Does a stack of two dielectric layers reflect at every angle up to 45°?

An infinite stack of period 1 has thicknesses d = 0.5 and 0.5 and permittivities ε = 4 and 2.5. Let ν be the period over the vacuum wavelength, and λ = (2πν)². Light that has angle θ in vacuum obeys −(p u′)′ = λ w u, with p = 1 and w = ε − sin²θ for TE waves, or p = 1/ε and w = 1 − sin²θ/ε for TM waves. The first gap runs from ν₁ to ν₂. Is any frequency in it for both polarizations and all θ ≤ 45°?

Bounds are rounded outwards (lower ones down, upper ones up). Percentages come from the printed numbers.

As θ grows w falls, so by min–max every edge rises, and only ν₂ at 0° and ν₁ at 45° matter. At 0° the two polarizations have the same bands, so start there with TE. The edges are the two lowest antiperiodic eigenvalues λⱼ = 1/xⱼ, and by Hadamard's theorem the period's transfer matrix has (2 + tr T)/4 = Π(1 − λxⱼ). A layer with r = d/p, m = wd and φ² = λrm multiplies (u, pu′) by [[cos φ, r sin φ/φ], [−λm sin φ/φ, cos φ]]. The running product T is a power series with exact rational coefficients, shown here cut short and rounded:

through layer | r | m | T₁₁ | T₁₂ | T₂₁ | T₂₂
1 | 0.5 | 2 | 1 − 0.5λ + 0.041667λ² | 0.5 − 0.083333λ | −2λ + 0.33333λ² | 1 − 0.5λ + 0.041667λ²
2 | 0.5 | 1.25 | 1 − 1.8125λ + 0.48503λ² | 1 − 0.54167λ | −3.25λ + 1.7135λ² | 1 − 1.4375λ + 0.38346λ²

The full, unrounded product has
(2 + tr T)/4 ≈ 1 − 0.8125 λ + 0.2171224 λ² − 0.02320421 λ³ + 0.001328499 λ⁴ − 4.732612×10⁻⁵ λ⁵ + …

The xⱼ are the Green's operator's eigenvalues, all positive, and Newton's identities give its traces sₙ = Σ xⱼⁿ:
s₁ = Σr Σm/4 = 1×3.25/4 = 0.8125
s₂ ≈ 0.8125 s₁ − 0.2171224 × 2 ≈ 0.2259115
s₃ ≈ 0.8125 s₂ − 0.2171224 s₁ + 0.02320421 × 3 ≈ 0.07675377
s₄ ≈ 0.8125 s₃ − 0.2171224 s₂ + 0.02320421 s₁ − 0.001328499 × 4 ≈ 0.02685142
s₅ ≈ 0.8125 s₄ − 0.2171224 s₃ + 0.02320421 s₂ − 0.001328499 s₁ + 4.732612×10⁻⁵ × 5 ≈ 0.009551139

Since x₁ ≤ s₁, ν₁ ≥ 0.176 (Lyapunov, Krein). The ratio sₙ/sₙ₋₁ bounds x₁ from below, being a weighted mean of the xⱼ. Likewise the roots of (s₃ − xs₂)(s₅ − xs₄) = (s₄ − xs₃)² are Ritz values, and bound x₁ and x₂ from below. From these s₂ to s₅, x² − 0.553245x + 0.0691077 ≈ 0, so x₁ ≥ 0.36271 and x₂ ≥ 0.190. Each leaves less of s₅ for the other: x₁⁵ + x₂⁵ ≤ s₅, with x₂ ≤ x₁, gives x₁ ≤ 0.39241 and x₂ ≤ 0.319. The exact traces confirm all four. Without rounding, in terms of ν = 1/(2π√x), and ending at other traces, against a true gap of about 0.0409724 (uncertified, from the roots of 2 + tr T):

last trace | ν₁ | ν₂ | share of the gap proved
1 | ≥ 0.176 | ≥ 0.249 | none
2 | [0.230, 0.302] | ≥ 0.274 | none
3 | [0.244, 0.274] | ≥ 0.275 | 2.44%
4 | [0.250, 0.269] | [0.277, 0.760] | 19.5%
5 | [0.254, 0.265] | [0.282, 0.365] | 41.5%
6 | [0.2577, 0.2599] | [0.293, 0.308] | 80.8%
7 | [0.25860, 0.25884] | [0.2985, 0.3006] | 96.8%
8 | [0.258693, 0.258716] | [0.29952, 0.29980] | 99.6%
9 | [0.2587021, 0.2587043] | [0.299656, 0.299691] | 99.9%

For TM at 45°:

through layer | r | m | T₁₁ | T₁₂ | T₂₁ | T₂₂
1 | 2 | 0.4375 | 1 − 0.4375λ + 0.031901λ² | 2 − 0.29167λ | −0.4375λ + 0.063802λ² | 1 − 0.4375λ + 0.031901λ²
2 | 1.25 | 0.4 | 1 − 1.2344λ + 0.27702λ² | 3.25 − 1.4427λ | −0.8375λ + 0.38151λ² | 1 − 1.4875λ + 0.33503λ²

The full, unrounded product has
(2 + tr T)/4 ≈ 1 − 0.680469 λ + 0.153011 λ² − 0.0137602 λ³ + 0.000662917 λ⁴ − 1.98718×10⁻⁵ λ⁵ + …

s₁ = Σr Σm/4 = 3.25×0.8375/4 = 0.68046875
s₂ ≈ 0.680469 s₁ − 0.153011 × 2 ≈ 0.157016
s₃ ≈ 0.680469 s₂ − 0.153011 s₁ + 0.0137602 × 3 ≈ 0.0440059
s₄ ≈ 0.680469 s₃ − 0.153011 s₂ + 0.0137602 s₁ − 0.000662917 × 4 ≈ 0.0126312
s₅ ≈ 0.680469 s₄ − 0.153011 s₃ + 0.0137602 s₂ − 0.000662917 s₁ + 1.98718×10⁻⁵ × 5 ≈ 0.00367059

From these s₂ to s₅, x² − 0.43808x + 0.042333 ≈ 0, so x₁ ≥ 0.29417 and x₂ ≥ 0.143. Then x₁ ≤ 0.32473 and x₂ ≤ 0.272. The exact traces confirm all four. Without rounding, in terms of ν = 1/(2π√x), and ending at other traces, against a true gap of about 0.03592:

last trace | ν₁ | ν₂ | share of the gap proved
1 | ≥ 0.192 | ≥ 0.272 | none
2 | [0.252, 0.332] | ≥ 0.300 | none
3 | [0.267, 0.301] | ≥ 0.300 | none
4 | [0.274, 0.297] | [0.303, 0.909] | 16.7%
5 | [0.279, 0.294] | [0.305, 0.420] | 30.6%
6 | [0.2845, 0.2886] | [0.314, 0.334] | 70.7%
7 | [0.28618, 0.28666] | [0.3208, 0.3237] | 95.0%
8 | [0.286375, 0.286423] | [0.32212, 0.32248] | 99.4%
9 | [0.2863943, 0.2863991] | [0.322296, 0.322341] | 99.9%

So ν₁ at 45° lies in [0.2863943, 0.2863991] for TM, and nine traces likewise put it in [0.27792, 0.27793] for TE, against [0.299656, 0.299691] for ν₂ at 0°. Hence 0.2863991 < ν < 0.299656 is in the gap throughout, which is 32% of the gap proved at 0°.